Three quarks of masses 3, 5 and 15 with linear forces alone

In the 3D continuum (ħ = 1), with no exchange symmetry imposed, H = p₁²/6 + p₂²/10 + p₃²/30 + Σ rᵢⱼ. Bound the lowest energy E at zero total momentum.

Final and intermediate bounds are rounded outwards (lower ones down, upper ones up), with their coefficients rounded in the safe direction. Gaps come from the printed numbers.

1. Sharing the kinetic energy. Each of these momenta is conjugate to its pair's separation, and is squared using p₁ + p₂ + p₃ = 0:
k₁₂ = 0.6p₁ − 0.4p₂, k₁₂² = 0.6p₁² + 0.4p₂² − 0.24p₃²
k₁₃ = 2p₁/3 − p₃/3, k₁₃² = 2p₁²/3 − 2p₂²/9 + p₃²/3
k₂₃ = 2p₂/3 − p₃/3, k₂₃² = −2p₁²/9 + 2p₂²/3 + p₃²/3
The kinetic energy is at least 50k₁₂²/297 + 31k₁₃²/240 + 81k₂₃²/880, term by term:
p₁²: 0.6·(50/297) + (2/3)(31/240) − (2/9)(81/880) = 1/6
p₂²: 0.4·(50/297) − (2/9)(31/240) + (2/3)(81/880) = 0.1
p₃²: −0.24·(50/297) + (1/3)(31/240) + (1/3)(81/880) = 1/30

2. The pairs. H is at least the sum of three pair Hamiltonians, each its ak² plus its potential. If φu > 0 and Q = r(h − ε)(φu)/φ ≥ 0, then h ≥ ε, by Barta's inequality. The polynomial u is the series solution of Q = 0, cut off and rounded down.
As 50/297 ≥ 1/5.94, pair 12 is at least h/5.94, with h = −∇² + 5.94r.
ε = 7.46, φ = exp(−3.5r): Q = −ru″ − (2 − 7r)u′ + (7 − 19.71r + 5.94r²)u.
Then u = 1 + 3.5r + 4.88r² + 3.28r³ gives Q ≥ 0.01r + 0.075r² + 16.44r³ − 35.67r⁴ + 19.48r⁵ ≥ 0, as 35.67² ≤ 4·16.44·19.48.
As 31/240 ≥ 1/7.75, pair 13 is at least h/7.75, with h = −∇² + 7.75r.
ε = 8.90, φ = exp(−3.8r): Q = −ru″ − (2 − 7.6r)u′ + (7.6 − 23.34r + 7.75r²)u.
Then u = 1 + 3.8r + 5.73r² + 4.14r³ gives Q ≥ 0.04r + 0.022r² + 21.56r³ − 52.23r⁴ + 32.08r⁵ ≥ 0, as 52.23² ≤ 4·21.56·32.08.
As 81/880 ≥ 1/10.9, pair 23 is at least h/10.9, with h = −∇² + 10.9r.
ε = 11.31, φ = exp(−4.9r): Q = −ru″ − (2 − 9.8r)u′ + (9.8 − 35.32r + 10.9r²)u.
Then u = 1 + 4.9r + 10.1r² + 11.2r³ + 6.78r⁴ gives Q ≥ 0.12r + 0.372r² + 0.118r³ + 46.72r⁴ − 117.4r⁵ + 73.90r⁶ ≥ 0, as 117.4² ≤ 4·46.72·73.90.
So E ≥ 7.46/5.94 + 8.90/7.75 + 11.31/10.9 ≥ 3.441.

3. A Gaussian. Take ψ = exp(−(2r₁₂² + 3r₁₃² + 4r₂₃²)/2), and read its coefficients as conductances, with Laplacian
L = [5, −2, −3; −2, 6, −4; −3, −4, 7].
With node 3 grounded, its inverse is [6, 2; 2, 5]/26.
The resistances Rᵢⱼ are 7 (12), 6 (13) and 5 (23), over 26. Each component of rᵢⱼ has the variance Rᵢⱼ/2, so ⟨r⟩ = 2√(R/π) and ⟨1/r⟩ = 2/√(πR), while ⟨pᵢ²⟩ = 3Lᵢᵢ/2. The kinetic energy is (3/4)(5/3 + 6/5 + 7/15) = 5/2, and Σ⟨r⟩ = 2(√7 + √6 + √5)/√(26π) ≤ 1.6224.

4. The upper bound. Stretching that state by t gives ⟨H⟩ ≤ 5/(2t²) + 1.6224t. At t = 1.46, E ≤ 3.542.

Result: 3.441 ≤ E ≤ 3.542. The gap is 8.6% of the trial state's kinetic energy, (5/2)/1.46² ≈ 1.17. Exact pair levels, which guided each ε, would give 3.527, and a basis of Gaussians gives 3.533 (both uncertified).

Second case. With no exchange symmetry imposed, H = p₁²/6 + p₂²/10 + p₃²/30 + Σ (rᵢⱼ − 1/(4rᵢⱼ)).

1. Sharing the kinetic energy.
k₁₂ = 0.6p₁ − 0.4p₂, k₁₂² = 0.6p₁² + 0.4p₂² − 0.24p₃²
k₁₃ = 3p₁/4 − p₃/4, k₁₃² = 3p₁²/4 − 3p₂²/16 + p₃²/4
k₂₃ = 0.6p₂ − 0.4p₃, k₂₃² = −0.24p₁² + 0.6p₂² + 0.4p₃²
The kinetic energy is at least 0.159k₁₂² + 0.126k₁₃² + 0.0999k₂₃², term by term:
p₁²: 0.6·0.159 + (3/4)·0.126 − 0.24·0.0999 ≤ 1/6
p₂²: 0.4·0.159 − (3/16)·0.126 + 0.6·0.0999 ≤ 0.1
p₃²: −0.24·0.159 + (1/4)·0.126 + 0.4·0.0999 ≤ 1/30

2. The pairs.
As 0.159 ≥ 1/6.29, pair 12 is at least h/6.29, with h = −∇² − 1.5725/r + 6.29r.
ε = 5.12, φ = exp(−4r): Q = −ru″ − (2 − 8r)u′ + (6.4275 − 21.12r + 6.29r²)u.
Then u = 1 + 3.21r + 4.19r² + 2.70r³ gives Q ≥ 0.0075 + 0.05227r + 0.06602r² + 13.85r³ − 30.67r⁴ + 16.98r⁵ ≥ 0, as 30.67² ≤ 4·13.85·16.98.
As 0.126 ≥ 1/7.94, pair 13 is at least h/7.94, with h = −∇² − 1.985/r + 7.94r.
ε = 5.44, φ = exp(−4.3r): Q = −ru″ − (2 − 8.6r)u′ + (6.615 − 23.93r + 7.94r²)u.
Then u = 1 + 3.307r + 4.397r² + 2.793r³ gives Q ≥ 0.001 + 0.004005r + 0.002045r² + 11.572r³ − 31.925r⁴ + 22.176r⁵ ≥ 0, as 31.925² ≤ 4·11.572·22.176.
As 0.0999 ≥ 1/10.1, pair 23 is at least h/10.1, with h = −∇² − 2.525/r + 10.1r.
ε = 5.51, φ = exp(−4.8r): Q = −ru″ − (2 − 9.6r)u′ + (7.075 − 28.55r + 10.1r²)u.
Then u = 1 + 3.53r + 5.05r² + 3.50r³ gives Q ≥ 0.015 + 0.01275r + 0.00725r² + 17.03r³ − 48.92r⁴ + 35.35r⁵ ≥ 0, as 48.92² ≤ 4·17.03·35.35.
So E ≥ 5.12/6.29 + 5.44/7.94 + 5.51/10.1 ≥ 2.044.

3. A Gaussian. Take ψ = exp(−(r₁₂² + 2r₁₃² + 3r₂₃²)/2), and read its coefficients as conductances, with Laplacian
L = [3, −1, −2; −1, 4, −3; −2, −3, 5].
With node 3 grounded, its inverse is [4, 1; 1, 3]/11.
The resistances Rᵢⱼ are 5 (12), 4 (13) and 3 (23), over 11. The kinetic energy is (3/4)(3/3 + 4/5 + 5/15) = 1.6, Σ⟨1/r⟩ = 2√(11/π)·(1/√5 + 1/√4 + 1/√3) ≥ 5.7055, and Σ⟨r⟩ = 2(√5 + √4 + √3)/√(11π) ≤ 2.0305.

4. The upper bound. Stretching that state by t gives ⟨H⟩ ≤ 1.6/t² + 2.0305t − 1.4263/t. At t = 0.96, E ≤ 2.200.

Result: 2.044 ≤ E ≤ 2.200. The gap is 9.0% of the trial state's kinetic energy, 1.6/0.96² ≈ 1.74. Exact pair levels would give 2.107, and a basis of Gaussians gives 2.141 (both uncertified).